Quenched free energy of a disordered frustrated Ising chain

Ising spins ± sit on an infinite chain. A step adds a spin, with weight x if it equals the last one, times y if it differs from the one before that. Steps are independently of type A with (x, y) = (1, 3), B with (x, y) = (6, 4) or C with (x, y) = (4, 6), with probabilities 1/2, 1/4 and 1/4. Bound γ = lim ⟨ln Z⟩/N = −βf per step.

Bounds are rounded outwards (lower ones down, upper ones up), and the gaps between them come from the printed numbers.

The state is the last two spins, equal or not. From the old state (row) to the new (column), the transfer matrices are A = [1 3; 3 1], B = [6 4; 24 1] and C = [4 6; 24 1].

By Jensen, averaging Z itself bounds γ from above: (1/2)A + (1/4)B + (1/4)C = [6 8; 27 2]/2 has the characteristic polynomial λ² − 4λ − 51 and top eigenvalue 2 + √55 ≈ 9.4162, so γ ≤ 2.2425. Multiplying each type's matrix by some c > 0 only adds ⟨ln c⟩ to γ, but can improve this annealed bound (Morita). Annealing shifts the types' frequencies to 0.241, 0.370 and 0.389, and c = (7, 2, 2) counters that. It gives [17 31; 69 9]/2, with eigenvalue (13 + √2155)/2 ≈ 29.7110, and subtracting (1/2) ln 7 + (1/4) ln 2 + (1/4) ln 2 leaves γ ≤ 2.0720. Such weights on runs of 2 and 3 steps give 2.0689 and 2.06813. From below, ln Z is convex in the entries' logarithms, so each entry may be replaced by its geometric mean: [2.213 3.834; 8.485 1] has eigenvalue 7.3423, and γ ≥ 1.9936.

End the product of matrices with the column e = (1, 1), which doesn't change γ. A step M after the k steps W multiplies Z by a weighted mean of the ratios of WMe's components to We's, whatever came earlier. So the mean logarithms of the least and greatest ratio bound γ.
k = 0: Ae = (4, 4): 4; Be = (10, 25): 10 to 25; Ce = (10, 25): 10 to 25. So (1/2) ln 4 + (1/2) ln 10 ≤ γ ≤ (1/2) ln 4 + (1/2) ln 25, or 1.844 ≤ γ ≤ 2.303.
k = 1: AAe = (16, 16): 4; ABe = (85, 55): 55/4 to 85/4; ACe = (85, 55): 55/4 to 85/4; BAe = (40, 100): 4; BBe = (160, 265): 53/5 to 16; BCe = (160, 265): 53/5 to 16; CAe = (40, 100): 4; CBe = (190, 265): 53/5 to 19; CCe = (190, 265): 53/5 to 19. So 1.938 ≤ γ ≤ 2.172.
k = 2: AAAe = (64, 64): 4; AABe = (250, 310): 125/8 to 155/8; AACe = (250, 310): 125/8 to 155/8; ABAe = (340, 220): 4; ABBe = (955, 745): 191/17 to 149/11; ABCe = (955, 745): 191/17 to 149/11; ACAe = (340, 220): 4; ACBe = (985, 835): 197/17 to 167/11; ACCe = (985, 835): 197/17 to 167/11; BAAe = (160, 400): 4; BABe = (730, 2095): 73/4 to 419/20; BACe = (730, 2095): 73/4 to 419/20; BBAe = (640, 1060): 4; BBBe = (2020, 4105): 101/8 to 821/53; BBCe = (2020, 4105): 101/8 to 821/53; BCAe = (640, 1060): 4; BCBe = (2200, 4825): 55/4 to 965/53; BCCe = (2200, 4825): 55/4 to 965/53; CAAe = (160, 400): 4; CABe = (670, 2095): 67/4 to 419/20; CACe = (670, 2095): 67/4 to 419/20; CBAe = (760, 1060): 4; CBBe = (2230, 4105): 223/19 to 821/53; CBCe = (2230, 4105): 223/19 to 821/53; CCAe = (760, 1060): 4; CCBe = (2350, 4825): 235/19 to 965/53; CCCe = (2350, 4825): 235/19 to 965/53. So 2.015 ≤ γ ≤ 2.130.

Gaps are relative to the plain annealed bound's excess over the last row's midpoint, 0.175.
k | sequences | γ ≥ | γ ≤ | gap | time
2 | 27 | 2.015 | 2.130 | 66% | <0.01 s
3 | 81 | 2.037 | 2.094 | 33% | <0.01 s
4 | 243 | 2.055 | 2.083 | 16% | <0.01 s
5 | 729 | 2.060 | 2.075 | 8.6% | <0.01 s
6 | 2,187 | 2.0648 | 2.0715 | 3.8% | 0.01 s
7 | 6,561 | 2.0661 | 2.0694 | 1.9% | 0.04 s
8 | 19,683 | 2.0671 | 2.0688 | 0.97% | 0.1 s
10 | 177,147 | 2.06771 | 2.06811 | 0.23% | 1 s

The periodic chain ABCA = [1905 1915; 1275 1705] grows at 2.0307 per step, below γ. Long pure stretches, with eigenvalues 4, (7 + √409)/2 and (5 + 3√65)/2, give 2.0160, below γ.